Ground-state bootstrap of coupled anharmonic modes

On the whole of ℝ², with ħ = 1, H = ½(p_x² + p_y²) + V and
  V = −0.5x² + 0.1x⁴ + 0.5y² + y⁴ + 0.5x²y².
Bound the ground energy E₀ on both sides.

Bounds, including derived ones, are rounded outwards (lower ones down, upper ones up). Widths and growth factors come from the printed numbers, and keep two significant digits.

The ground state is invariant under y → −y and x → −x. The partial derivatives of V are
  V_x = 0.4x³ + xy² − x
  V_y = x²y + 4y³ + y
Stationarity, ⟨[H, O]⟩ = 0, gives
  O = xp_x: ⟨p_x²⟩ = 0.4⟨x⁴⟩ + ⟨x²y²⟩ − ⟨x²⟩
  O = yp_y: ⟨p_y²⟩ = ⟨x²y²⟩ + 4⟨y⁴⟩ + ⟨y²⟩
So E₀ = ⟨ε⟩, with ε = 0.3x⁴ + 1.5x²y² + 3y⁴ − x² + y².

Every state has ⟨O†O⟩ ≥ 0, and the ground state also has ⟨O†[H, O]⟩ ≥ 0, as O cannot lower its energy. For O = ∂_x + W, with a polynomial W, these are ⟨P⟩ ≥ 0 and ⟨N⟩ ≥ 0, where
  P = xV_x + W² − W_x, N = ½V_xx − 2WV_x + 0.5|∇W|², and likewise in the other variables.

From below:
  O = ∂_x + 0.2x: P₁ = 0.4x⁴ + x²y² − 0.96x² − 0.2
  O = ∂_y + 2y: P₂ = x²y² + 4y⁴ + 5y² − 2
  ε − 0.5P₁ − 0.5P₂ = 0.1x⁴ + 0.5x²y² + y⁴ − 0.52x² − 1.5y² + 1.1
This equals 0.38 + vᵀGv, where the positive pivots of G's Gaussian elimination show that it is a sum of squares:
  v = (y², x², 1), G = [1, 0.25, −0.75; 0.25, 0.1, −0.26; −0.75, −0.26, 0.72], pivots ≈ 1.0, 0.038, 0.017
Hence E₀ ≥ 0.38.

From above:
  O = ∂_x + 0.9x: N₃ = −0.72x⁴ − 1.8x²y² + 2.4x² + 0.5y² − 0.095
  O = ∂_y + 2.6y: N₄ = −5.2x²y² − 20.8y⁴ + 0.5x² + 0.8y² + 3.88
  −ε − 0.5N₃ − 0.2N₄ = 0.06x⁴ + 0.44x²y² + 1.16y⁴ − 0.3x² − 1.41y² − 0.7285
This equals −1.18 + vᵀGv:
  v = (y², x², 1), G = [1.16, 0.22, −0.705; 0.22, 0.06, −0.15; −0.705, −0.15, 0.4515], pivots ≈ 1.2, 0.018, 0.0085
Hence E₀ ≤ 1.18.

Give weight 1 to x and y and weight 2 to each momentum. Both conditions, for all O up to a total weight, and stationarity, for products of two such O, form a semidefinite program in the moments. Its least and greatest ⟨H⟩ bound E₀, and its duals are checked exactly. The width between the bounds is relative to the zero-point energy, E₀ − min V ≈ 1.42.

constraints | free moments | lower | upper | width | seconds
⟨V⟩ with position moments only | 5 | −0.6251 | none | — | 0.03
weight 2, without ⟨O†[H, O]⟩ ≥ 0 | 5 | 0.39 | none | — | 0.03
weight 2 (8 operators) | 5 | 0.39 | 1.13 | 0.52 | 0.06
weight 3 (16 operators) | 10 | 0.786 | 0.91 | 0.087 | 0.08
weight 4 (30 operators) | 16 | 0.79935 | 0.818 | 0.013 | 0.2
weight 5 (50 operators) | 25 | 0.7995043 | 0.79969 | 1.3×10⁻⁴ | 0.3
weight 6 (80 operators) | 35 | 0.79950561 | 0.79950591 | 2.1×10⁻⁷ | 1

Trial states give E₀ ≤ 0.8053 (Hartree product) and E₀ ≤ 0.79950565 (44 oscillator states a variable). The bootstrap's upper bound passes the first at weight 5.

With constraints left out at weight 5, each bound's distance from the opposite end of the best interval, [0.79950561, 0.79950565], grows by the factor in brackets:

restriction | lower | upper
momenta appear in no product | 0.780 (×14000) | 0.96 (×870)
no product of two momenta | 0.79932 (×140) | 0.819 (×110)
⟨O†O⟩ only without momenta | 0.79925 (×190) | 0.8034 (×21)
⟨O†O⟩ only to weight 4 | 0.799491 (×11) | 0.8028 (×18)
no O of weight 5 acts on y | 0.799430 (×56) | 0.8021 (×14)

The same constraints bound other means. The further columns are uncertified.

mean of | certified at weight 5 | a loose optimum at weight 2, without ⟨O†[H, O]⟩ ≥ 0 | Hartree product state
x² | [1.14151, 1.14169] | 2.029 | 1.13
y² | [0.23319, 0.23320] | 0.25 | 0.23
x²y² | [0.24358, 0.24362] | 0.51 | 0.26
x⁴ | [2.9451, 2.9463] | 4.116 | 2.87
p_x² | [0.28014, 0.28044] | 0.12 | 0.28

The loose optimum has ⟨x⁴⟩/⟨x²⟩² = 1.00, as if |x| took a single value, while the true ratio is in [2.259, 2.262]. The variance of x is at least 1.141, so the dipole sum rule makes its polarizability at least 4 × 1.141² ≥ 5.207. The harmonic approximation min V + ½Σω, with min V ≈ −0.625 and ω ≈ 1.41, 1.87, gives 1.015, which is provably too high.